Diffusion coefficient of a generalized exclusion process with up to 2 particles a site

Each site of an infinite chain holds 0 to 2 particles. Strings of adjacent sites change at these rates:
10 ⇌ 01: 1 both ways
11 ⇌ 02: 2 forward, 4 back
20 ⇌ 11: 4 forward, 2 back
21 ⇌ 12: 1 both ways
In equilibrium the sites are independent, and 0, 1, 2 have probabilities 1/5, 2/5, 2/5. Particles are conserved, so there is no gap: if nothing else is conserved, hydrodynamics predicts that a wave of small wave number k relaxes at the rate Dk². Bound the Green–Kubo coefficient D.

Bounds are rounded outwards (lower ones down, upper ones up). Percentages come from the printed bounds, and the one after “at least” is rounded down.

The density is 6/5, and the particle number's variance per site is χ = 14/25. By the Varadhan–Spohn formula, Dχ is the infimum of ΣPc(d + δG)². The sum is over the forward moves, of probability P, rate c and particle displacement d, and δG is the change in any weighted count G of local patterns. G = 0 gives Dχ ≤ (2/25) + (4/25)(2) + (2/25)(4) + (4/25) = 22/25, so D ≤ 11/7.

Upper bounds. Let N count a pattern, with * for any site. Scaling one count optimally removes b²/A, where b = ΣPc·d·δG and A = ΣPc·δG². For G = N(12) − N(21), the flux Pc splits by (d, δG) as (1, −1): 192/625, (1, 0): 258/625, (1, 1): 88/625, (1, 2): 12/625. The distinct gains from a pattern of up to 3 sites that contains no 0, alone or less its mirror image:
G | b | A | D ≤
N(12) | −8/125 | 248/625 | 1.553
N(112) | −16/625 | 0.4168 | 1.569
N(122) | −16/625 | 0.2017 | 1.566
N(12) − N(21) | −16/125 | 328/625 | 1.516
N(112) − N(211) | −32/625 | 0.3604 | 1.559
N(122) − N(221) | −32/625 | 0.2990 | 1.556
Together, N(12) − N(21) and N(112) − N(211) have A = [[8200,4080], [4080,5632]]/15625 and b = (−16/125, −32/625). The weights −A⁻¹b = (250/923, −50/923) remove b·A⁻¹b, and give D ≤ 1.515.

Lower bounds. Take other reversible rates a, of either sign, on the same moves, such that forward minus backward rates in a window equal h(window less its last site) − h(window less its first). Then ΣPa·δG = 0 for every G, and Cauchy–Schwarz gives Dχ ≥ (ΣPad)²/Σ(Pa²/c).
With each rule padded to 2 sites, take a = 10 for 10→01, 9 for 11→02, 18 for 20→11, 8 for 21→12. Then h = 10[1] + 18[2], where brackets test a pattern. So Dχ ≥ (124/25)²/(156/5), and D ≥ 1.408.
With each rule padded to 4 sites, take a = 6 for 0100→0010, 5 for 0101→0011, 8 for 0102→0012, 5 for 1100→1010, 4 for 1101→1011, 7 for 1102→1012, 8 for 2100→2010, 7 for 2101→2011, 10 for 2102→2012, 10 for 0110→0020, 9 for 0111→0021, 8 for 0112→0022, 11 for 1110→1020, 10 for 1111→1021, 9 for 1112→1022, 13 for 2110→2020, 12 for 2111→2021, 11 for 2112→2022, 20 for 0200→0110, 22 for 0201→0111, 26 for 0202→0112, 18 for 1200→1110, 20 for 1201→1111, 24 for 1202→1112, 16 for 2200→2110, 18 for 2201→2111, 22 for 2202→2112, 10 for 0210→0120, 8 for 0211→0121, 8 for 0212→0122, 8 for 1210→1120, 6 for 1211→1121, 6 for 1212→1122, 8 for 2210→2120, 6 for 2211→2121, 6 for 2212→2122. Then h = 6[*1*] − [*11] + 2[*12] + 20[*2*] − 2[*21] − 4[*22] + [1*1] − 2[1*2] − [11*] + 2[111] + 5[112] − 2[12*] − [121] + 4[122] − 2[2*1] − 6[2*2] + 2[21*] + 5[211] + 6[212] − 4[22*] + 4[221] + 10[222]. So Dχ ≥ (124/25)²/(18264/625), and D ≥ 1.503.

Optimizing over all patterns, or all such rates, within a window:
sites | independent choices of a | D ≥ | D ≤ | seconds
2 | 2 | 1.408 | 1.5157 | <0.01
3 | 2 | 1.408 | 1.5136 | 0.01
4 | 8 | 1.5062 | 1.51316 | 0.07
5 | 16 | 1.5077 | 1.51310 | 0.9
6 | 54 | 1.51252 | – | 0.5

So 1.51252 ≤ D ≤ 1.51310, a width of 0.038% of the upper bound. The uncorrelated estimate G = 0 is too high by at least 3.8%. With the same rates at other densities (a on 5 sites, G on 4):
density | bound from G = 0 | D ≥ | D ≤
22/101 | 1.303 | 1.287 | 1.288
10/17 | 1.522 | 1.470 | 1.475
42/25 | 1.388 | 1.361 | 1.363
342/181 | 1.181 | 1.175 | 1.176